A one-dimensional complex A₂BC with contact forces

The real line holds two bosons A of mass 2 and charge −1, one particle B of mass 1 and charge −1 and one particle C of mass 2 and charge 4. H = Σpᵢ²/2mᵢ + Σgᵢⱼδ(xᵢ − xⱼ) over six pairs (ħ = 1), with the charges' products g(AA) = 1, g(AB) = 1, g(AC) = −4 and g(BC) = −4. Is A₂BC stable, and where is the bottom E of its spectrum?

Decimal bounds, including those on the margin of stability, are rounded outwards (lower ones down, upper ones up). Percentages come from the printed bounds.

A pair of reduced mass μ has the cusp exp(−κ|x|), with κ = −μg: κ(AA) = −1 × 1 = −1, κ(AB) = −1 × 2/3 = −2/3, κ(AC) = 4 × 1 = 4 and κ(BC) = 4 × 2/3 = 8/3. So AC is bound at −½ × 4 × 4 = −8 and BC is bound at −½ × 8/3 × 4 = −16/3.

Hall–Post: the internal kinetic energy is the sum of the pairs' relative ones with weights (mᵢ + mⱼ)/7, and each weight divides that pair's energy. Dropping the AA and AB repulsion leaves E ≥ −2 × 8/(4/7) − (16/3)/(3/7) = −364/9 ≥ −40.4445.

Barta: E is at least the least Hψ/ψ of any positive ψ. The product ψ of the six cusps cancels every δ, and decays in each gap at the rate a = Σκ of the pairs spanning it. With vᵢ = −∂ᵢ ln ψ/mᵢ, the six orderings up to reflection have
ordering | a | v | Hψ/ψ = −Σ½mv² | probability
AABC | 7/3, 20/3, 32/3 | −7/6, −13/6, −4, 16/3 | −49/36 − 169/36 − 8 − 256/9 = −85/2 | 7/206
AACB | 7/3, 20/3, 4/3 | −7/6, −13/6, 8/3, 4/3 | −49/36 − 169/36 − 64/9 − 8/9 = −253/18 | 28/103
ABAC | 7/3, 5, 32/3 | −7/6, −8/3, −17/6, 16/3 | −49/36 − 32/9 − 289/36 − 256/9 = −745/18 | 14/309
ABCA | 7/3, 5, 7/3 | −7/6, −8/3, 4/3, 7/6 | −49/36 − 32/9 − 16/9 − 49/36 = −145/18 | 64/309
ACAB | 7/3, 5, 4/3 | −7/6, −4/3, 11/6, 4/3 | −49/36 − 16/9 − 121/36 − 8/9 = −133/18 | 112/309
BAAC | 4/3, 5, 32/3 | −4/3, −11/6, −17/6, 16/3 | −8/9 − 121/36 − 289/36 − 256/9 = −733/18 | 49/618
The least value, in AABC, proves E ≥ −85/2 = −42.5000. The probabilities go as 1/Πa, and averaging gives E ≤ −27283/1854 ≤ −14.7157.

The v need not be a gradient. Squaring ∂ᵢ + mᵢvᵢ proves E ≥ −max Σ½mv² whenever the separation speeds of two neighbours, before and after their exchange, add up to at least −2g: −2 for AA, −2 for AB, 8 for AC and 8 for BC. The optimum rounds to this, with v reversed and negated in mirror images.
ordering | v | Σ½mv²
AABC | −0.32, −1.32, −3.41, 3.35 | 18.88135
AACB | −1.46, −2.46, 2.2, 3.44 | 18.94
ABAC | −0.54, −2.07, −1.98, 3.54 | 18.88605
ABCA | −1.86, −3.45, 0.55, 3.03 | 18.89425
ACAB | −3, −0.72, 2.62, 2.21 | 18.82485
BAAC | −0.66, −1.13, −2.13, 3.59 | 18.9197
In ACAB, for instance, AC has 2.28 + 5.72 = 8 with CAAB, CA has 3.34 + 4.66 = 8 with AACB and AB has −0.41 − 1.59 = −2 with ACBA. Hence E ≥ −18.94.

For an upper bound, let the rate in a gap depend freely on the two groups that it separates: a = 3.8 for A–ABC, 2.2 for B–A₂C, 9 for C–A₂B, 7.2 for A₂–BC and 6 for AB–AC.
ordering | probability, rounded to sum to 1 | v | Σ½mv² | contacts Σga
AABC | 0.0620 | −1.9, −1.7, −1.8, 4.5 | 28.37 | 3.8 + 7.2 − 36 = −25
AACB | 0.2539 | −1.9, −1.7, 2.5, 2.2 | 15.17 | 3.8 − 28.8 − 8.8 = −33.8
ABAC | 0.0745 | −1.9, −2.2, −1.5, 4.5 | 28.53 | 3.8 + 6 − 36 = −26.2
ABCA | 0.1764 | −1.9, −2.2, 1.1, 1.9 | 10.85 | 3.8 − 24 − 15.2 = −35.4
ACAB | 0.3046 | −1.9, −1.1, 1.9, 2.2 | 10.85 | −15.2 − 24 + 2.2 = −37
BAAC | 0.1286 | −2.2, −1.9, −1.5, 4.5 | 28.53 | 2.2 + 6 − 36 = −27.8
The unrounded entries give E ≤ −16.5487, and sums of 3, 8 and 24 such functions, with identical particles told apart and then symmetrized, give −16.8614, −17.1395 and −17.2272 (1.2 s).

Against E ≤ −17.2272, relative gaps are 135% for Hall–Post, 147% for Barta and 9.7% for the unrounded v, whose bound is −18.8908 (9 ms). Dropping the AA repulsion lowers that to −20.528. Dropping the AB repulsion lowers that to −21.525. Uncertified, the optimum's multipliers (and the trial state) give probability 0.228 (0.286) to ACAB, 0.217 (0.242) to AACB and 0.136 (0.158) to ABCA, the trial state's three likeliest orderings, while ⟨δ⟩ is 1.26 (1.81) for AA, 1.00 (1.30) for AB, 3.90 (3.74) for AC and 2.47 (2.23) for BC.

The same bound on the fragments gives thresholds of at least −15.3901 for B + A₂C, at least −12.4914 for A + ABC, −8 for AB + AC, −16/3 for A₂ + BC and 0 for C + A₂B. So A₂BC is stable, by at least 1.8371, or about 11% of |E|.